A sum of squares for a cluster–Ising model on an infinite two-leg ladder

Each site has a spin ½ with Pauli matrices X, Y, Z, and a string is a product of these. H is the sum of h over all shifts of the site numbers by multiples of 2. Enclose the ground-state energy per cell, e₀, for
  (a) h = −3Z₁X₃Z₄Z₅ − 3Z₂Z₃X₄Z₆ + Y₁Y₂ + Y₁Y₃ + Y₂Y₄
  (b) h = −Z₁X₃Z₄Z₅ − Z₂Z₃X₄Z₆ + 2X₁X₂ + 2X₁X₃ + 2X₂X₄
  (c) h = −2Z₁X₃Z₄Z₅ − Z₂Z₃X₄Z₆ − Z₁Z₂ − 2Z₁Z₃ − 4Z₂Z₄

Bounds are rounded outwards (lower ones down, upper ones up). Unless stated otherwise, percentages come from the rounded numbers as printed.

(a) Giving each term its own lowest eigenvalue, e₀ ≥ −9. The aim is to write the energy as a constant plus squares A†A, whose means cannot be negative. H is unchanged by shifts. Average the ground state over them, and write ≃ between operators that then have equal means. In A†A, two strings with real coefficients leave a cross term only if they commute, and a relative factor i reverses that. Take
  A₁ = 10 − 9Z₁X₃Z₄Z₅ + 3Y₅Y₇ − Y₅Y₈
    A₁² = 191 − 180Z₁X₃Z₄Z₅ + 60Y₅Y₇ − 20Y₅Y₈ − 6Y₇Y₈ ≃ 191 − 180Z₁X₃Z₄Z₅ + 60Y₁Y₃ − 20Y₁Y₄ − 6Y₁Y₂
  A₂ = 3 − 3Z₂Z₃X₄Z₆ + Y₅Y₆ + Y₆Y₈
    A₂² = 20 − 18Z₂Z₃X₄Z₆ + 6Y₅Y₆ + 6Y₆Y₈ + 2Y₅Y₈ ≃ 20 − 18Z₂Z₃X₄Z₆ + 6Y₁Y₂ + 6Y₂Y₄ + 2Y₁Y₄
Let W = A₁² + 10A₂², and compare it with the energy term by term:
operator | coefficient in W | in 60h
Z₁X₃Z₄Z₅ | −180 | −180
Z₂Z₃X₄Z₆ | 10·(−18) = −180 | −180
Y₁Y₂ | −6 + 10·6 = 54 | 60
Y₁Y₃ | 60 | 60
Y₂Y₄ | 10·6 = 60 | 60
Y₁Y₄ | −20 + 10·2 = 0 | 0
1 | 191 + 10·20 = 391 | 0
So 60h ≃ W − 391 + 6Y₁Y₂. As ⟨W⟩ ≥ 0 and no string's mean exceeds 1 in size, e₀ ≥ (−391 − 6)/60 = −397/60 ≥ −6.6167.

For an upper bound, take the uniform mixture with Z₁X₃Z₄Z₅ = Z₂Z₃X₄Z₆ = 1, repeated every two sites. Only products of the fixed strings have nonzero means, so ⟨Y₁Y₂⟩ = ⟨Y₁Y₃⟩ = ⟨Y₂Y₄⟩ = 0. This gives ⟨h⟩ = −3 − 3 = −6.

Hence −6.6167 ≤ e₀ ≤ −6, a gap of 10% of the trial energy's depth below the spectrum's mean (at 0). A ring of 12 sites gives −6.124 (uncertified). Of the unrounded lower bound's slack in that ring, in shares rounded to add up, the squares in turn hold 33%, 48%, and the leftover terms 19%.

(b) Term by term, e₀ ≥ −8. Average as before. Take
  A₁ = 3 + 2X₁X₃ − Z₃X₅Z₆Z₇ − X₂X₃
    A₁² = 15 + 12X₁X₃ − 6Z₃X₅Z₆Z₇ − 6X₂X₃ − 4X₁X₂ ≃ 15 + 12X₁X₃ − 6Z₁X₃Z₄Z₅ − 6X₂X₃ − 4X₁X₂
  A₂ = 9 − 2Z₂Z₃X₄Z₆ + 4X₄X₆ + 5X₅X₆
    A₂² = 126 − 36Z₂Z₃X₄Z₆ + 72X₄X₆ + 90X₅X₆ + 40X₄X₅ ≃ 126 − 36Z₂Z₃X₄Z₆ + 72X₂X₄ + 90X₁X₂ + 40X₂X₃
Let W = 6A₁² + A₂²:
operator | in W | in 36h
Z₁X₃Z₄Z₅ | 6·(−6) = −36 | −36
Z₂Z₃X₄Z₆ | −36 | −36
X₁X₂ | 6·(−4) + 90 = 66 | 72
X₁X₃ | 6·12 = 72 | 72
X₂X₄ | 72 | 72
X₂X₃ | 6·(−6) + 40 = 4 | 0
1 | 6·15 + 126 = 216 | 0
So 36h ≃ W − 216 + 6X₁X₂ − 4X₂X₃. Thus e₀ ≥ (−216 − 6 − 4)/36 = −113/18 ≥ −6.2778.

For an upper bound, take these blocks side by side (unnormalized, with Z = 1 on ↑), repeated every four sites:
  |↑↑⟩ + |↑↓⟩ − |↓↑⟩ − |↓↓⟩ on sites 1 and 3, with ⟨X₁⟩ = ⟨X₁X₃⟩ = −1, ⟨Z₁⟩ = ⟨Z₃⟩ = ⟨X₁Z₃⟩ = ⟨Z₁X₃⟩ = 0, ⟨X₃⟩ = 1
  |↑↑⟩ + |↑↓⟩ − |↓↑⟩ − |↓↓⟩ on sites 4 and 6, with ⟨X₄⟩ = ⟨X₄X₆⟩ = −1, ⟨Z₄⟩ = ⟨Z₆⟩ = ⟨X₄Z₆⟩ = ⟨Z₄X₆⟩ = 0, ⟨X₆⟩ = 1
A term's mean is the product of its parts' means in the blocks. The terms of h and of its shift by 2 give e₀ ≤ [2·(−1) + 2·(−1) + 2·(−1) + 2·(−1) + 2·(−1) + 2·(−1)]/2 = −6.

Hence −6.2778 ≤ e₀ ≤ −6, a gap of 4.6% of the trial energy's depth below the spectrum's mean (at 0). A ring of 12 sites gives −6.057. The squares hold 57%, 42%, and the leftover terms 1%.

(c) Term by term, e₀ ≥ −10. Average as before. Take
  A₁ = 9 − 2Z₂Z₃X₄Z₆ − 8Z₄Z₆ − Z₄Z₅
    A₁² = 150 − 36Z₂Z₃X₄Z₆ − 144Z₄Z₆ − 18Z₄Z₅ + 16Z₅Z₆ ≃ 150 − 36Z₂Z₃X₄Z₆ − 144Z₂Z₄ − 18Z₂Z₃ + 16Z₁Z₂
  A₂ = 3 − 6Z₁X₃Z₄Z₅ − 3iZ₁Y₃Z₄ − 2iZ₁Y₃Z₅
    A₂†A₂ = 58 − 36Z₁X₃Z₄Z₅ − 36Z₃Z₅ − 24Z₃Z₄ + 12Z₄Z₅ ≃ 58 − 36Z₁X₃Z₄Z₅ − 36Z₁Z₃ − 24Z₁Z₂ + 12Z₂Z₃
Let W = A₁² + 2A₂†A₂:
operator | in W | in 36h
Z₁X₃Z₄Z₅ | 2·(−36) = −72 | −72
Z₂Z₃X₄Z₆ | −36 | −36
Z₁Z₂ | 16 + 2·(−24) = −32 | −36
Z₁Z₃ | 2·(−36) = −72 | −72
Z₂Z₄ | −144 | −144
Z₂Z₃ | −18 + 2·12 = 6 | 0
1 | 150 + 2·58 = 266 | 0
So 36h ≃ W − 266 − 4Z₁Z₂ − 6Z₂Z₃. Thus e₀ ≥ (−266 − 4 − 6)/36 = −23/3 ≥ −7.6667.

For an upper bound, take the state, repeated every two sites:
  6|↑↑⟩ + |↑↓⟩ on sites 2 and 3, with ⟨X₂⟩ = 0, ⟨Z₂⟩ = 1, ⟨X₃⟩ = 12/37, ⟨Z₃⟩ = ⟨Z₂Z₃⟩ = 35/37
This gives ⟨h⟩ = −2·(35/37)·(12/37)·(35/37) − 35/37 − 2·(35/37)·(35/37) − 4 ≤ −7.3159.

Hence −7.6667 ≤ e₀ ≤ −7.3159, a gap of 4.8% of the trial energy's depth below the spectrum's mean (at 0). A ring of 12 sites gives −7.461. The squares hold 27%, 60%, and the leftover terms 13%.